Two equal rooms joined by two doors

The hard box 0 < x < 22, 0 < y < 12 has a thin hard wall at x = 11, open for 0 < y < 5 and 6 < y < 8. Bound the lowest levels of the continuum −∇².

Bounds, including those on the lowest level's shift, are rounded outwards (lower ones down, upper ones up). Gaps and the shift come from the printed numbers.

Without the wall, the first levels are 157π²/17424 = 0.08893 and 265π²/17424 = 0.150106. With the doors shut, the first is 265π²/17424 = 0.150106. At energy E, the mode sin qy with q = mπ/12 has κ = √(q² − E), and with unit value at the wall and zero at both ends, its slope drops there by D = 2κ coth 11κ.

Weinstein's method lowers the levels by relaxing ψ = 0 on the wall to the single condition ∫gψ dy = 0. Take g = 12 on (5, 5.25), 5 on (5.25, 5.75), 10 on (5.75, 6), 10 on (8, 8.25) and 2 on (8.25, 12), so that G = ∫g sin qy dy = [12 cos(5q) − 7 cos(21q/4) + 5 cos(23q/4) − 10 cos(6q) + 10 cos(8q) − 8 cos(33q/4) − 2 cos(12q)]/q. At E = 0.134:

m | κ | D | G | G²/D ≤
1 | 0.255854i | −1.508 | 13.414 | −119.3
2 | 0.37437 | 0.7491 | −5.388 | 38.8
3 | 0.6949 | 1.390 | −1.805 | 2.4
4 | 0.9811 | 1.962 | −5.217 | 13.9
5 | 1.257 | 2.514 | 4.537 | 8.2
6 | 1.5275 | 3.055 | 5.518 | 10.0
7 | 1.7957 | 3.591 | −1.793 | 0.9
8 | 2.062 | 4.124 | −8.914 | 19.3
9 | 2.3276 | 4.655 | 4.136 | 3.7
10 | 2.5923 | 5.185 | 5.400 | 5.7

The later terms add at most 16.1, for a total of at most −0.3. A negative total means that the constraint removes the one level below E, so λ₁ ≥ 0.134. From above, let ψ solve −∇²ψ = Eψ in each room. Across the doors it is piecewise linear, with 0 at the ends and 6 at 2.5, 5 at 4.5, 3 at 6.5, 4 at 7 and 3 at 7.5. Its transform is F = [29/10 sin(5q/2) + 19/2 sin(9q/2) − 10 sin(5q) − 6 sin(6q) + 4 sin(13q/2) + 4 sin(7q) + 4 sin(15q/2) − 6 sin(8q)]/q². At E = 0.138:

m | κ | D | F | F²D ≤
1 | 0.263555i | −2.131 | 17.681 | −666.1
2 | 0.3690 | 0.7384 | 14.0473 | 145.8
3 | 0.6920 | 1.384 | 6.582 | 60.0
4 | 0.9791 | 1.958 | 4.448 | 38.8
5 | 1.255 | 2.510 | −2.759 | 19.2
6 | 1.526 | 3.052 | −6.075 | 112.7
7 | 1.7945 | 3.589 | 1.910 | 13.1
8 | 2.061 | 4.122 | 4.166 | 71.6
9 | 2.3267 | 4.653 | −2.487 | 28.8
10 | 2.5915 | 5.183 | −2.801 | 40.7

The later terms add at most 75.2, for a total of at most −60.2. This has the sign of ∫|∇ψ|² − Eψ², so λ₁ ≤ 0.138. With several functions of each kind the sums become matrices, whose negative eigenvalues count the levels. The first row below starts afresh, with a constant g on each piece of wall and a single hat function in each door, and later rows subdivide these, most finely near the wall's tips. Levels that the first row already fixes to within 0.05% are left out.

functions g, ψ | λ₁ | λ₃ | λ₄ | λ₅ | λ₁'s gap/shift | time
2, 2 | 0.1322 to 0.1405 | 0.306 to 0.324 | 0.3486 to 0.3558 | 0.3557 to 0.3657 | 57% | 0.1 s
8, 8 | 0.1350 to 0.1364 | 0.3090 to 0.3127 | 0.3557 to 0.3558 | 0.3582 to 0.3603 | 9.6% | 0.2 s
16, 16 | 0.13542 to 0.13574 | 0.3097 to 0.3105 | 0.3557 to 0.3558 | 0.3590 to 0.3596 | 2.2% | 0.3 s
33, 34 | 0.135549 to 0.135581 | 0.3099 to 0.3101 | 0.3557 to 0.3558 | 0.3592 to 0.3594 | 0.22% | 0.5 s

The shift of λ₁ from the shut room is 0.01452 to 0.01456, and the table divides by the first. This shift is also the splitting from the lowest odd state, since that ignores the doors.